Two-mode Rabi model: third level of a sector

A doublet (σz = ±1, σ₊ = σ₋† = |↑⟩⟨↓|) couples to untruncated oscillators a and b. In units of a's quantum,
H = a†a + b†b + 1.5σz + 0.6(ab + a†b†)(σ₊ + σ₋).
Enclose the third-lowest eigenvalue E among the states that H connects to |1,0,↓⟩ (one quantum in a, none in b).

Bounds are rounded outwards (lower ones down, upper ones up). Gaps come from the printed numbers.

abσ₊ annihilates |1,0,↓⟩, and a†b†σ₊ and a†b†σ₋ alternately generate |1,0,↓⟩, |2,1,↑⟩, |3,2,↓⟩, |4,3,↑⟩, |5,4,↓⟩, …. In this chain d(n) = ⟨n|H|n⟩ and β(n) = ⟨n−1|H|n⟩², counting sites from 0.
|2j+1,2j,↓⟩: d(2j) = (2j+1) + 2j − 1.5 = 4j − 0.5, β(2j) = 0.36(2j+1)(2j).
|2j+2,2j+1,↑⟩: d(2j+1) = (2j+2) + (2j+1) + 1.5 = 4j + 4.5, β(2j+1) = 0.36(2j+2)(2j+1).
Thus d = −0.5, 4.5, 3.5, 8.5, 7.5, 12.5, 11.5, 16.5, … and β = 0, 0.72, 2.16, 4.32, 7.2, 10.8, 15.12, 20.16, ….

For any weight q > 0, a link can lower the energy by at most qψ(n)² + (β/q)ψ(n−1)², by a completed square. So H ≥ diag R, with R(n) = d(n) − q(n) − β(n+1)/q(n+1) and q(0) = 0. For the tail, q(2j) = 0.64(2j+1) and q(2j+1) = 0.9(2j+2) give, for n ≥ 1,
R(2j) = 4j − 0.5 − 0.64(2j+1) − 0.4(2j+1) = 1.92j − 1.54,
R(2j+1) = 4j + 4.5 − 0.9(2j+2) − 0.5625(2j+2) = 1.075j + 1.575.
Beyond site 12, R(n) ≥ R(13) = 8.025 ≥ x = 4.145, so there the pivots of H − x, eliminated inwards by p(n) = d(n) − x − β(n+1)/p(n+1), are at least q(n). From q(13) = 12.6, rounding down:
p(12): 19.355 − 65.52/12.6 → 14.155
p(11): 20.355 − 56.16/14.155 → 16.387
p(10): 15.355 − 47.52/16.387 → 12.455
p(9): 16.355 − 39.6/12.455 → 13.175
p(8): 11.355 − 32.4/13.175 → 8.895
p(7): 12.355 − 25.92/8.895 → 9.441
p(6): 7.355 − 20.16/9.441 → 5.219
p(5): 8.355 − 15.12/5.219 → 5.457
p(4): 3.355 − 10.8/5.457 → 1.375
p(3): 4.355 − 7.2/1.375 → −0.882
p(2): −0.645 + 4.32/0.882 → 4.252
p(1): 0.355 − 2.16/4.252 → −0.153
p(0): −4.645 + 0.72/0.153 → 0.06
With two negative pivots, Sylvester's law of inertia allows at most two levels below x, so E ≥ 4.145.

Cutting the chain after site 12 can only raise each level (Ritz). At x = 4.147, rounding up:
p(12): 19.353 → 19.353
p(11): 20.353 − 56.16/19.353 → 17.452
p(10): 15.353 − 47.52/17.452 → 12.631
p(9): 16.353 − 39.6/12.631 → 13.218
p(8): 11.353 − 32.4/13.218 → 8.902
p(7): 12.353 − 25.92/8.902 → 9.442
p(6): 7.353 − 20.16/9.442 → 5.218
p(5): 8.353 − 15.12/5.218 → 5.456
p(4): 3.353 − 10.8/5.456 → 1.374
p(3): 4.353 − 7.2/1.374 → −0.887
p(2): −0.647 + 4.32/0.887 → 4.224
p(1): 0.353 − 2.16/4.224 → −0.158
p(0): −4.647 + 0.72/0.158 → −0.09
Three are negative, so E < 4.147.

Likewise, with more digits and enough sites to converge, for levels 1 to 4:
level | uncoupled | lower | upper
1 | −0.5 | −0.6579 | −0.6578
2 | 3.5 | 1.8884 | 1.8885
3 | 4.5 | 4.1460 | 4.1461
4 | 7.5 | 5.4443 | 5.4444
Levels 3 and 4 stay at least 1.29 apart.

Levels 2 to 4 have the mean spacing D ≈ 1.78. Each row is a separate certificate, whose pivots keep more digits than the worked ones.
last site kept | lower (pivots) | upper (chain cut there) | gap/D | time
2 | 2.30 (tail) | 5.64 | 1.9 | 4 ms
4 | 3.72 (tail) | 4.94 | 0.69 | 3 ms
6 | 4.07 | 4.28 | 0.12 | 3 ms
9 | 4.1420 | 4.1489 | 0.0039 | 3 ms
13 | 4.146023 | 4.146038 | 8.4e-6 | 5 ms
16 | 4.146032342 | 4.146032399 | 3.2e-8 | 4 ms
(tail): set by the least R further out.

The uncertified eigenvector's largest weights are 43% on |5,4,↓⟩, 17% on |2,1,↑⟩ and 15% on |6,5,↑⟩, with ⟨a†a⟩ ≈ 4.74, ⟨b†b⟩ ≈ 3.74 and ⟨σz⟩ ≈ −0.089.